Ising model on the trellis lattice, with J₁, J₂, J₂′, J₃, J₅ and J₆

The infinite trellis lattice has sites (0,0), (0,1), repeated with periods (2,0) and (1,2), with metric R² = x² + 3y². Each site has a spin σ = ±1, and H = Σ J σᵢσⱼ, counting each pair once, with couplings labelled by symmetry class.

class | R² | example | pairs per site
1 | 3 | (0,0) to (0,1) | 1/2
2 | 4 | (1,−1) to (0,0) | 1
2′ | 4 | (0,0) to (2,0) | 1
3 | 7 | (0,0) to (2,1) | 1
5 | 13 | (0,0) to (1,2) | 2
6 | 16 | (0,0) to (4,0) | 1

Bound the ground-state energy per site, E₀, for (J₁, J₂, J₂′, J₃, J₅, J₆) = (10, −6, 11, −5, −6, 9), (−10, 1, 7, −4, −2, 2), (4, −1, 2, 1, 1, 1), (3, 3, 2, 1, 3, 2) and (−4, 3, 1, −1, 2, 2).

With spatial averages C = ⟨σᵢσⱼ⟩, the energy per site is E = (1/2)J₁C₁ + J₂C₂ + J₂′C₂′ + J₃C₃ + 2J₅C₅ + J₆C₆. An inequality that holds in every state of a small cluster can be averaged over all the cluster's symmetry images. That makes it a linear constraint on these moments in any configuration, periodic or not. Below, a, b, c, … are the values on a cluster's sites, in order, and brackets give the classes of their pairs. Each step adds a constraint that the last optimum violates, and minimizes E again. The steps were picked from a wider search, with the final certificate known.

For (10, −6, 11, −5, −6, 9), E = 5C₁ − 6C₂ + 11C₂′ − 5C₃ − 12C₅ + 9C₆. Term by term, E ≥ −48 at the moments (C₁, C₂, C₂′, C₃, C₅, C₆) = (−1, 1, −1, 1, 1, −1).
On the triangle a (1,−2), b (0,0), c (2,0) [bc in class 2′; ab, ac in 5], ⟨(b+c−a)²⟩ = 3 + 2C₂′ − 4C₅ ≥ 1, as the sum is odd, so L₁ = 1 + C₂′ − 2C₅ ≥ 0. It was −2 at the last optimum; now linear programming gives E ≥ −36 at (−1, 1, −1, 1, 0, −1).
On the triangle a (−2,0), b (2,0), c (0,1) [ac, bc in 3; ab in 6], (a+b−c)² ≥ 1 gives L₂ = 1 − 2C₃ + C₆ ≥ 0. It was −2; now E ≥ −31 at (−1, 1, −1, 0, 0, −1).
On (−2,0), (0,0), (2,0) [ab, bc in 2′; ac in 6], (a+b+c)² ≥ 1 gives L₃ = 1 + 2C₂′ + C₆ ≥ 0. It was −2; now E ≥ −26 at (−1, 1, 0, 0, 1/2, −1).
On (0,0), (0,1), (1,2) [ab in 1; bc in 2; ac in 5], (a+b−c)² ≥ 1 gives L₄ = 1 + C₁ − C₂ − C₅ ≥ 0. It was −3/2; now E ≥ −37/2 at (1/2, 1, 0, 0, 1/2, −1).
On (0,0), (2,1), (1,2) [bc in 2; ab in 3; ac in 5], (a+b−c)² ≥ 1 gives L₅ = 1 − C₂ + C₃ − C₅ ≥ 0. It was −1/2; now E ≥ −18 at (0, 1/2, 0, 0, 1/2, −1).
The certificate is E + 18 = 3L₁ + 3L₂ + 4L₃ + 5L₄ + L₅ + 2(1 + C₆), in which no term is negative. From above, a search of periodic cells suggests σ = −1 only where 2x − y ≡ 0, 3, 4, 7 mod 16 (8-site cell). Per cell 2 of 4, 2 of 8, 4 of 8, 4 of 8, 4 of 16 and 8 of 8 pairs are antiparallel, which matches the optimum, so E₀ = −18.
Relative to the ordering energy (a uniformly random configuration’s energy minus this one’s), 18, the gap went 167%, 100%, 72%, 44%, 2.8%, 0, and dropping one constraint reopens it to 17% (L₁), 31% (L₂), 44% (L₃), 30% (L₄) or 2.8% (L₅). For general couplings the multipliers are (J₂ − 2J₅)/2 on L₁, (−J₁ − 2J₂ − 2J₃)/4 on L₂, (2J₂′ + 2J₅ − J₂)/4 on L₃, J₁/2 on L₄, (−J₁ − 2J₂)/2 on L₅ and (J₁ + 3J₂ − 2J₂′ + 2J₃ − 2J₅ + 4J₆)/4 on (1 + C₆). Varying J₃ alone, the proof holds for −9 ≤ J₃ ≤ 1.

For (−10, 1, 7, −4, −2, 2), E = −5C₁ + C₂ + 7C₂′ − 4C₃ − 4C₅ + 2C₆. With L₁ to L₅, E ≥ −15 at (1, −1, −1, 1, 0, 1).
On (0,0), (2,0), (0,1) [ac in 1; ab in 2′; bc in 3], (a+b−c)² ≥ 1 gives L₆ = 1 − C₁ + C₂′ − C₃ ≥ 0. It was −2; now E ≥ −10 at (1, −1, 0, 0, 1/2, −1).
On the sites of L₄, (b+c−a)² ≥ 1 gives L₇ = 1 − C₁ + C₂ − C₅ ≥ 0. It was −3/2; now E ≥ −17/2 at (1, 1/2, 0, 0, 1/2, −1).
The certificate is E + 17/2 = (3/2)L₁ + (3/4)L₃ + 4L₆ + L₇ + (5/4)(1 + C₆). Take σ = −1 only where 2x − y ≡ 0, 3, 4, 15 mod 16 (8-site cell). Per cell 0 of 4, 2 of 8, 4 of 8, 4 of 8, 4 of 16 and 8 of 8 pairs are antiparallel, which matches the optimum, so E₀ = −17/2.
Relative to the ordering energy, 17/2, the gap went 76%, 18%, 0, and dropping one constraint reopens it to 14% (L₁), 18% (L₃), 65% (L₆) or 18% (L₇). The simpler choice of σ = −1 only where 2x − y ≡ 0, 7 mod 8 (4-site cell) has moments (1, 0, −1, −1, 0, 1), so the certificate's nonzero term is 1 + C₆ = 2, and it lies (5/4)·2 = 5/2 above the lower bound.

For (4, −1, 2, 1, 1, 1), E = 2C₁ − C₂ + 2C₂′ + C₃ + 2C₅ + C₆. With L₁ to L₇, E ≥ −7 at (−1, 1, −1, −1, −1, 1).
On the sites of L₁, (a+b+c)² ≥ 1 gives L₈ = 1 + C₂′ + 2C₅ ≥ 0. It was −2; now E ≥ −11/2 at (−1, 1/2, 0, −1, −1/2, −1).
On the sites of L₆, (a+b+c)² ≥ 1 gives L₉ = 1 + C₁ + C₂′ + C₃ ≥ 0. It was −1; now E ≥ −5 at (−1, 1, 1, −1, −1, −1).
On the sites of L₃, (a−b+c)² ≥ 1 gives L₁₀ = 1 − 2C₂′ + C₆ ≥ 0. It was −2; now E ≥ −9/2 at (−1, 1/2, 0, 0, −1/2, −1).
The certificate is E + 9/2 = L₄ + (3/2)L₈ + L₉ + (1/4)L₁₀ + (3/4)(1 + C₆). Take σ = −1 only where 2x − 3y ≡ 0, 1, 5, 12 mod 16 (8-site cell). Per cell 4 of 4, 2 of 8, 4 of 8, 4 of 8, 12 of 16 and 8 of 8 pairs are antiparallel, which matches the optimum, so E₀ = −9/2.
Relative to the ordering energy, 9/2, the gap went 56%, 22%, 11%, 0, and dropping one constraint reopens it to 11% (L₄), 33% (L₈), 22% (L₉) or 11% (L₁₀). For general couplings the multipliers are −J₂ on L₄, (2J₅ − J₂)/2 on L₈, J₃ on L₉, (2J₃ + 2J₅ − J₂ − 2J₂′)/4 on L₁₀, (J₁ + 2J₂ − 2J₃)/2 on (1 + C₁) and (J₂ + 2J₂′ − 2J₃ − 2J₅ + 4J₆)/4 on (1 + C₆). Varying J₂′ alone, the proof holds for 1/2 ≤ J₂′ ≤ 5/2. Below 1/2 the structure is beaten by σ = −1 only where x + y ≡ 0 mod 2 (4-site cell), with moments (−1, 1, 1, −1, −1, 1).

For (3, 3, 2, 1, 3, 2), E = (3/2)C₁ + 3C₂ + 2C₂′ + C₃ + 6C₅ + 2C₆. With L₁ to L₁₀, E ≥ −19/2 at (−1, −1, 0, 0, −1/2, −1).
On the sites of L₄, (a+b+c)² ≥ 1 gives L₁₁ = 1 + C₁ + C₂ + C₅ ≥ 0. It was −3/2; now E ≥ −33/4 at (1/2, −1, 0, −1, −1/2, −1).
On the sites of L₅, (a+b+c)² ≥ 1 gives L₁₂ = 1 + C₂ + C₃ + C₅ ≥ 0. It was −3/2; now E ≥ −13/2 at (0, −1/2, 0, 0, −1/2, −1).
The certificate is E + 13/2 = (1/4)L₂ + (1/4)L₃ + (3/2)L₈ + (3/2)L₁₁ + (3/2)L₁₂ + (3/2)(1 + C₆). Take σ = −1 only where 2x − 3y ≡ 0, 4, 9, 13 mod 16 (8-site cell). Per cell 2 of 4, 6 of 8, 4 of 8, 4 of 8, 12 of 16 and 8 of 8 pairs are antiparallel, which matches the optimum, so E₀ = −13/2.
Relative to the ordering energy, 13/2, the gap went 46%, 27%, 0, and dropping one constraint reopens it to 3.8% (L₂), 7.7% (L₃), 23% (L₈), 23% (L₁₁) or 27% (L₁₂). As C₃ = −(1/2)L₂ + (1/2)(1 + C₆), any configuration within ε of E₀ has −2ε ≤ C₃ ≤ (1/3)ε.

For (−4, 3, 1, −1, 2, 2), E = −2C₁ + 3C₂ + C₂′ − C₃ + 4C₅ + 2C₆. With L₁ to L₁₂, E ≥ −15/2 at (1, −1/2, 0, 0, −1/2, −1).
The certificate is E + 15/2 = L₂ + 2L₇ + (5/2)L₈ + (3/4)L₁₀ + L₁₂ + (1/4)(1 + C₆). Take σ = −1 only where 2x − 3y ≡ 0, 1, 4, 13 mod 16 (8-site cell). Per cell 0 of 4, 6 of 8, 4 of 8, 4 of 8, 12 of 16 and 8 of 8 pairs are antiparallel, which matches the optimum, so E₀ = −15/2.
Relative to the ordering energy, 15/2, dropping one constraint reopens the gap to 13% (L₂), 6.7% (L₈) or 6.7% (L₁₂). Dropping just L₇ or L₁₀ costs nothing. As C₂′ = −(1/2)L₁₀ + (1/2)(1 + C₆), any configuration within ε of E₀ has −(2/3)ε ≤ C₂′ ≤ 2ε.

The searches whose results were kept took 0.6 s.